Onsager's lower bound for Rn²⁴⁺

The radon ion Rn²⁴⁺ has 62 electrons and a fixed nucleus, with H = Σᵢ(−½∇ᵢ² − 86/rᵢ) + W (continuum, nonrelativistic, atomic units), where W sums 1/rᵢⱼ over 1891 pairs. Bound its lowest energy E by replacing W with a one-electron potential.

Bounds are rounded outwards (lower ones down, upper ones up). Gaps and percentages come from the printed numbers.

The Hartree–Fock determinant [Kr] 4d¹⁰ 4f¹⁴ 5s² ¹S gives E ≤ −21638. Its repulsion, 6749, is a spherical Hartree energy of 7115 less X = 366 for exchange and self-interaction. Dropping W leaves hydrogenic shells with 2, 8, 18, 32 and 2 electrons, so E ≥ −86²(2/2 + 8/8 + 18/18 + 32/32 + 2/50) ≥ −29880.

Smear each electron into a unit cloud ∝ exp(−|x − xᵢ|²/s²). By Newton's theorem two clouds repel by at most 1/rᵢⱼ, and the 62 clouds minus any screening charge σ have positive Coulomb energy, a square that we drop. If σ is a sum of Gaussians with charges q and radii a,

W ≥ Σᵢu(rᵢ) − D,  u(r) = Σq erf(r/√(a² + s²))/r − 1/(√(2π)s),  D = ΣΣqq′/√(π(a² + a′²)).

The electrons are now independent, so E is at least the sum of the 62 lowest levels of −½∇² − 86/r + u, less D. One Gaussian, with q = 52.4, a = 0.18 and s = 0.051, makes u = 52.4 erf(r/√0.035001)/r − 1/(0.051√(2π)) and D = 52.4²/(0.18√(2π)) ≤ 6085.56. Sturm counts bound the levels from below, per electron: 1s² −3391.00, 2s² −632.38, 2p⁶ −627.95, 3s² −171.02, 3p⁶ −164.18, 3d¹⁰ −149.02, 4s² −71.41, 4p⁶ −67.54, 4d¹⁰ −59.35, 4f¹⁴ −45.99, 5s² −43.10, so E ≥ −16503.40 − 6085.56 ≥ −22589.

Mean radii run from 0.018 to 0.77, so let each electron take, at each r, the allowed s that makes u largest. Each row refits the parameters (the first four rows start from the later ones), and its gap is measured from −21638.

Gaussians in σ | total charge | allowed widths | E ≥ | gap | gap/X | seconds
1 | 52.4 | 0.051 | −22589 | 951 | 2.60 | 1
4 | 61.9 | 0.042 | −22292 | 654 | 1.79 | 1
5 | 62.1 | 0.025, 0.077 | −22090 | 452 | 1.23 | 1
4 | 62 | 0.02, 0.044, 0.1 | −22039 | 401 | 1.10 | 2
1 | 51.7 | all | −22418 | 780 | 2.13 | 0.7
2 | 60 | all | −22024 | 386 | 1.05 | 1
3 | 61.5 | all | −21993 | 355 | 0.970 | 2
4 | 61.4 | all | −21990 | 352 | 0.962 | 4
5 | 62 | all | −21990 | 352 | 0.962 | 3

Of the first row's gap, more Gaussians alone remove 31%, free widths alone 18%, and both 63%.

With the single width 0.042, (q, a) = (5.5, 0.052), (15.7, 0.11), (34.6, 0.31), (6.1, 0.51) gives D ≤ 6723.19 and, per electron, the lower bounds 1s² −3330.21, 2s² −598.05, 2p⁶ −587.06, 3s² −165.53, 3p⁶ −157.35, 3d¹⁰ −138.90, 4s² −60.25, 4p⁶ −56.31, 4d¹⁰ −48.24, 4f¹⁴ −36.96, 5s² −33.32, so E ≥ −15567.88 − 6723.19 ≥ −22292.

The last row's (q, a) = (1.7, 0.017), (4.9, 0.046), (14.4, 0.11), (34.2, 0.3), (6.8, 0.56) gives D ≤ 7001.38 (the unrounded sum of self-energies near 67.8, 208, 752, 1555, 32.9 and cross terms near 192, 248, 218, 23.3, 668, 623, 66.9, 1739, 194, 413). At a few radii, with one term for each Gaussian and the smeared electron's self-energy last, adding the terms as rounded:

r | best s | u(r) | screened charge 86 − ru
0.01 | 0.012 | 86 + 115 + 146 + 128 + 14 − 33 = 456 | 81.4
0.03 | 0.018 | 52 + 100 + 142 + 128 + 14 − 22 = 414 | 73.6
0.1 | 0.037 | 17.0 + 48.2 + 111.9 + 123.2 + 13.5 − 10.8 = 303.0 | 55.7
0.3 | 0.087 | 5.7 + 16.3 + 47.9 + 94.1 + 12.4 − 4.6 = 171.8 | 34.5
1 | 0.37 | 1.70 + 4.90 + 14.40 + 34.10 + 6.56 − 1.08 = 60.58 | 25.4

Its lowest levels, beside those of the bare nucleus:

subshell | electrons | −86²/2n² | level ≥ | running sum
1s | 2 | −3698 | −3258.39 | −6516.78
2s | 2 | −925 | −579.83 | −7676.44
2p | 6 | −925 | −562.18 | −11049.52
3s | 2 | −411 | −160.41 | −11370.34
3p | 6 | −411 | −151.54 | −12279.58
3d | 10 | −411 | −134.52 | −13624.78
4s | 2 | −231 | −55.25 | −13735.28
4p | 6 | −231 | −51.16 | −14042.24
4d | 10 | −231 | −43.44 | −14476.64
4f | 14 | −231 | −32.80 | −14935.84
5s | 2 | −148 | −26.15 | −14988.14

So E ≥ −14988.14 − 7001.38 ≥ −21990, and the gap of 352 is 1.6% of the upper bound's size and 5.2% of the repulsion. Deleting each Gaussian in turn, without refitting, costs 67, 263, 1016, 1793 and 35.

Evaluating each step in the determinant splits the gap (uncertified):

source | first row | last row
smearing | 412 | 153
square: clouds about their mean | 252 | 194
square: that mean minus σ | 239 | 1
the rest: orbital relaxation, mesh and rounding | 48 | 4

The hole energy, u minus the potential of σ, stands in for exchange. Per electron:

orbital | ⟨r⟩ | s there | exchange | hole energy | ratio
1s | 0.018 | 0.014 | −30.2 | −46.0 | 1.5
2s | 0.074 | 0.030 | −12.5 | −21.8 | 1.7
2p | 0.062 | 0.027 | −12.5 | −24.2 | 1.9
3s | 0.18 | 0.058 | −6.41 | −11.6 | 1.8
3p | 0.18 | 0.058 | −6.27 | −12.2 | 1.9
3d | 0.15 | 0.050 | −6.12 | −12.9 | 2.1
4s | 0.40 | 0.11 | −3.41 | −6.17 | 1.8
4p | 0.40 | 0.11 | −3.24 | −6.23 | 1.9
4d | 0.39 | 0.11 | −2.97 | −6.20 | 2.1
4f | 0.38 | 0.11 | −2.58 | −6.01 | 2.3
5s | 0.77 | 0.26 | −0.957 | −2.76 | 2.9

Summed over the determinant's electrons, hole energies overshoot exchange by 32, 89, 114, 104 and 3.6 in shells n = 1, 2, 3, 4 and 5. The gap is 14 times the 5s orbital's binding energy, 25.0, far too coarse for ionization energies.